Keeping one direction of a positive remainder for a Coulomb-plus-quadratic potential in three dimensions

(a) A particle in three dimensions has H = −∇² + V with V = r² − 4/r (ħ²/2m = 1). E₀ is its lowest energy with angular momentum ℓ = 1. Compare V with a solvable potential, then improve that bound by the Cauchy–Schwarz inequality.
(b) As in (a), with ℓ = 2.
(c) As in (a), with ℓ = 3.

Bounds are rounded outwards (lower ones down, upper ones up). Percentages come from the rounded numbers as printed.

(a) Writing ψ = rYf(r), with Y a spherical harmonic, makes f a radial function in 5 dimensions, with ∇²f = f″ + 4f′/r and weight r⁴.

With the Coulomb potential V₀ = −6/r, H₀ has levels eₙ = −9/(n + 2)². It has φ = e^(−3r/2) at energy e₀ = −9/4 and a gap Δ = 5/4 above it. The remainder P = V − V₀ − 3 is nonnegative,
  r(V − V₀ − 3) = r³ − 3r + 2 = (r − 1)²(r + 2) ≥ 0
and dropping it gives E₀ ≥ −9/4 + 3 = 3/4.

Keep instead P ≥ |Pφ⟩⟨Pφ|/⟨P⟩ and H₀ ≥ e₀ + Δ(1 − |φ⟩⟨φ|). Their sum exceeds e₀ by at least the lower eigenvalue δ of a 2 × 2 matrix on the span of φ and Pφ, with trace Δ + ⟨P²⟩/⟨P⟩ and determinant Δ⟨P⟩. Averaging over the normalized φ², ⟨rⁿ⁺¹⟩/⟨rⁿ⟩ = (n + 5)/3, so ⟨1/r²⟩ = 3/4, ⟨1/r⟩ = 3/4, ⟨r⟩ = 5/3, ⟨r²⟩ = 10/3 and ⟨r⁴⟩ = 560/27. Then
  ⟨P⟩ = ⟨r² − 3 + 2/r⟩ = 10/3 − 3 + 3/2 = 11/6
  ⟨P²⟩ = ⟨r⁴ − 6r² + 4r + 9 − 12/r + 4/r²⟩ = 560/27 − 20 + 20/3 + 9 − 9 + 3 = 281/27
  trace = 5/4 + (281/27)/(11/6) = 2743/396 and determinant = 55/24
so E₀ ≥ 3/4 + δ = 3/4 + 2743/792 − √((2743/792)² − 55/24) > 1.09. From above, φ itself gives E₀ ≤ 3/4 + 11/6 = 31/12 < 2.59.

The state f = e^(−a²r²/2) has ⟨rⁿ⁺²⟩/⟨rⁿ⟩ = (n + 5)/(2a²) and ⟨r⟩ = 8/(3√π·a), and kinetic energy 5a²/2. So ⟨H⟩ = 5a²/2 + 5/(2a²) − 16a/(3√π), which has a minimum near a = 1.19, and a = 4/3 gives E₀ ≤ 40/9 + 45/32 − 64/(9√π) < 1.84.

So 1.09 ≤ E₀ ≤ 1.84, a gap of 21% of the kinetic energy (3.63). Numerically (uncertified) E₀ ≈ 1.653. On the same scale the lower bounds 0.75 and 1.09 miss it by 25% and 16%, and the upper bounds 2.59 and 1.84 by 26% and 5.2%. The projection recovers 38% of what dropping P lost. Temple's inequality can't use this φ and this gap, because ⟨P⟩ ≥ Δ.

(b) Writing ψ = r²Yf(r), with Y a spherical harmonic, makes f a radial function in 7 dimensions, with ∇²f = f″ + 6f′/r and weight r⁶.

With the Coulomb potential V₀ = −12/r, H₀ has levels eₙ = −36/(n + 3)². It has φ = e^(−2r) at energy e₀ = −4 and a gap Δ = 7/4 above it. The remainder P = V − V₀ − 15/2 is nonnegative,
  r(V − V₀ − 15/2) = r³ − 15r/2 + 8 = r(r − 3/2)² + 3(r − 13/8)² + 5/64 ≥ 0
and dropping it gives E₀ ≥ −4 + 15/2 = 7/2.

Averaging over the normalized φ², ⟨rⁿ⁺¹⟩/⟨rⁿ⟩ = (n + 7)/4, so ⟨1/r²⟩ = 8/15, ⟨1/r⟩ = 2/3, ⟨r⟩ = 7/4, ⟨r²⟩ = 7/2 and ⟨r⁴⟩ = 315/16. Then
  ⟨P⟩ = ⟨r² − 15/2 + 8/r⟩ = 7/2 − 15/2 + 16/3 = 4/3
  ⟨P²⟩ = ⟨r⁴ − 15r² + 16r + 225/4 − 120/r + 64/r²⟩ = 315/16 − 105/2 + 28 + 225/4 − 80 + 512/15 = 1337/240
  trace = 7/4 + (1337/240)/(4/3) = 1897/320 and determinant = 7/3
so E₀ ≥ 7/2 + δ = 7/2 + 1897/640 − √((1897/640)² − 7/3) > 3.92. From above, φ itself gives E₀ ≤ 7/2 + 4/3 = 29/6 < 4.84.

The state f = e^(−a²r²/2) has ⟨rⁿ⁺²⟩/⟨rⁿ⟩ = (n + 7)/(2a²) and ⟨r⟩ = 16/(5√π·a), and kinetic energy 7a²/2. So ⟨H⟩ = 7a²/2 + 7/(2a²) − 64a/(15√π), which has a minimum near a = 1.10, and a = 7/6 gives E₀ ≤ 343/72 + 18/7 − 224/(45√π) < 4.53.

So 3.92 ≤ E₀ ≤ 4.53, a gap of 14% of the kinetic energy (4.25). Numerically (uncertified) E₀ ≈ 4.459. On the same scale the lower bounds 3.50 and 3.92 miss it by 23% and 13%, and the upper bounds 4.84 and 4.53 by 9.0% and 1.7%. The projection recovers 44% of what dropping P lost.

(c) Writing ψ = r³Yf(r), with Y a spherical harmonic, makes f a radial function in 9 dimensions, with ∇²f = f″ + 8f′/r and weight r⁸.

With the Coulomb potential V₀ = −20/r, H₀ has levels eₙ = −100/(n + 4)². It has φ = e^(−5r/2) at energy e₀ = −25/4 and a gap Δ = 9/4 above it. The remainder P = V − V₀ − 12 is nonnegative,
  r(V − V₀ − 12) = r³ − 12r + 16 = (r − 2)²(r + 4) ≥ 0
and dropping it gives E₀ ≥ −25/4 + 12 = 23/4.

Averaging over the normalized φ², ⟨rⁿ⁺¹⟩/⟨rⁿ⟩ = (n + 9)/5, so ⟨1/r²⟩ = 25/56, ⟨1/r⟩ = 5/8, ⟨r⟩ = 9/5, ⟨r²⟩ = 18/5 and ⟨r⁴⟩ = 2376/125. Then
  ⟨P⟩ = ⟨r² − 12 + 16/r⟩ = 18/5 − 12 + 10 = 8/5
  ⟨P²⟩ = ⟨r⁴ − 24r² + 32r + 144 − 384/r + 256/r²⟩ = 2376/125 − 432/5 + 288/5 + 144 − 240 + 800/7 = 7432/875
  trace = 9/4 + (7432/875)/(8/5) = 5291/700 and determinant = 18/5
so E₀ ≥ 23/4 + δ = 23/4 + 5291/1400 − √((5291/1400)² − 18/5) > 6.26. From above, φ itself gives E₀ ≤ 23/4 + 8/5 = 147/20 = 7.35.

The state f = e^(−a²r²/2) has ⟨rⁿ⁺²⟩/⟨rⁿ⟩ = (n + 9)/(2a²) and ⟨r⟩ = 128/(35√π·a), and kinetic energy 9a²/2. So ⟨H⟩ = 9a²/2 + 9/(2a²) − 128a/(35√π), which has a minimum near a = 1.06, and a = 1 gives E₀ ≤ 9/2 + 9/2 − 128/(35√π) = 9 − 128/(35√π) < 6.94.

So 6.26 ≤ E₀ ≤ 6.94, a gap of 13% of the kinetic energy (5.09). Numerically (uncertified) E₀ ≈ 6.865. On the same scale the lower bounds 5.75 and 6.26 miss it by 22% and 12%, and the upper bounds 7.35 and 6.94 by 9.5% and 1.5%. The projection recovers 46% of what dropping P lost.